Two proposed lower bounds for one electron and charges 5 and 3/2 at R = 0.84

In atomic units and in the continuum, h = −∇²/2 − 5/r₁ − 3/(2r₂), with the centres fixed 0.84 apart. E is its lowest level.
Test these claims.
(a) The first atom has at least −25/2, and by Newton's theorem its cloud feels at most (3/2)/0.84 from the other centre, so E ≥ −25/2 − (3/2)/0.84.
(b) Each centre binds the electron by at most its own 1s energy, so E ≥ −25/2 − 9/8.

Final and intermediate bounds are rounded outwards (lower ones down, upper ones up), with their coefficients and those of P rounded in the safe direction. The gap comes from the printed bounds.

1. A bound that holds. Put ξ = (r₁ + r₂)/0.84, η = (r₂ − r₁)/0.84, x = (1 − η)/2 and ψ = (ξ + c)^σ·e^(βη − pξ)P(x), with σ = 5.46/(2p) − 1. Then hψ/ψ + 2p²/0.84² = (GP/P − f)/(2r₁r₂), where y = 1/(ξ + c),
f = σ[2pc + σ + 1 − 2(p(c² − 1) + cσ)y + (σ − 1)(c² − 1)y²] and GP = x(1 − x)(4(p² − β²)P + 4βP′ − P″) + (1 − 2x)((2β − 2.94)P − P′).
By Barta's inequality, P > 0 and GP ≥ P·max f prove that h is at least −2p²/R², with R the distance between the centres. P comes from the power series, and a polynomial is nonnegative on [0, 1] if its coefficients' running sums are.
At p = 2.26, σ = 5.46/4.52 − 1 ≈ 0.20796, and c = 0.96 gives f ≤ 1.154 − 0.009y + 0.013y² ≤ 1.154 for 0 < y ≤ 1/1.96.
With β = 1.6, P = 1 − 0.9x + 0.73x² − 0.01x³ + 0.41x⁴ has GP − 1.154P = 0.006 − 0.005x + 0.02762x² + 0.023692x³ + 10.985764x⁴ − 6.429232x⁵ − 4.178064x⁶, with running sums 0.006, 0.001, 0.02862, 0.052312, 11.038076, 4.608844, 0.43078.
So E ≥ −2·2.26²/0.84² = −12769/882 ≥ −14.478.

2. A trial state. Take e^(−2.16ξ)Y with Y = 1 + 1.8η + 2η² + 1.7η³ + 0.8η⁴. The volume element is (ξ² − η²)dξ dη. So for charges Z₁ and Z₂ and a decay rate w in ξ, ⟨h⟩ = 2⟨w²(ξ² − 1) + (1 − η²)Y′²/Y² − R(Z₁ + Z₂)ξ − R(Z₁ − Z₂)η⟩/(R²⟨ξ² − η²⟩), with separate averages over ξ and η. The weight e^(−4.32ξ) on ξ > 1 gives ⟨ξ⟩ = 133/108 and ⟨ξ²⟩ = 9157/5832. Also
Y² = 1 + 3.6η + 7.24η² + 10.6η³ + 11.72η⁴ + 9.68η⁵ + 6.09η⁶ + 2.72η⁷ + 0.64η⁸ and (1 − η²)Y′² = 3.24 + 14.4η + 31.12η² + 37.92η³ + 17.25η⁴ − 19.68η⁵ − 41.37η⁶ − 32.64η⁷ − 10.24η⁸.
The weight Y² has mean 30143/4500 on |η| < 1, and gives ⟨η⟩ ≈ 0.747200, ⟨η²⟩ ≈ 0.625588 and ⟨(1 − η²)Y′²/Y²⟩ = 45070/30143. So
⟨h⟩ ≈ 2(2.16²·0.57013 + 1.49521 − 5.46·1.23148 − 2.94·0.747200)/(0.84²(1.57013 − 0.625588)), and ⟨h⟩ ≤ −14.300.

3. The claims.
(a) comes to −14.286 (rounded down), and is false: the trial state lies at least 0.014 below it. Newton's theorem needs a spherical cloud, and the electron can move towards the other centre.
(b) comes to −13.625, and is false: the trial state lies at least 0.675 below it. Each 1s energy uses the whole kinetic energy, and h has it only once.

Result: −14.478 ≤ E ≤ −14.3. The gap is 1.2% of the trial state's total binding, 14.3.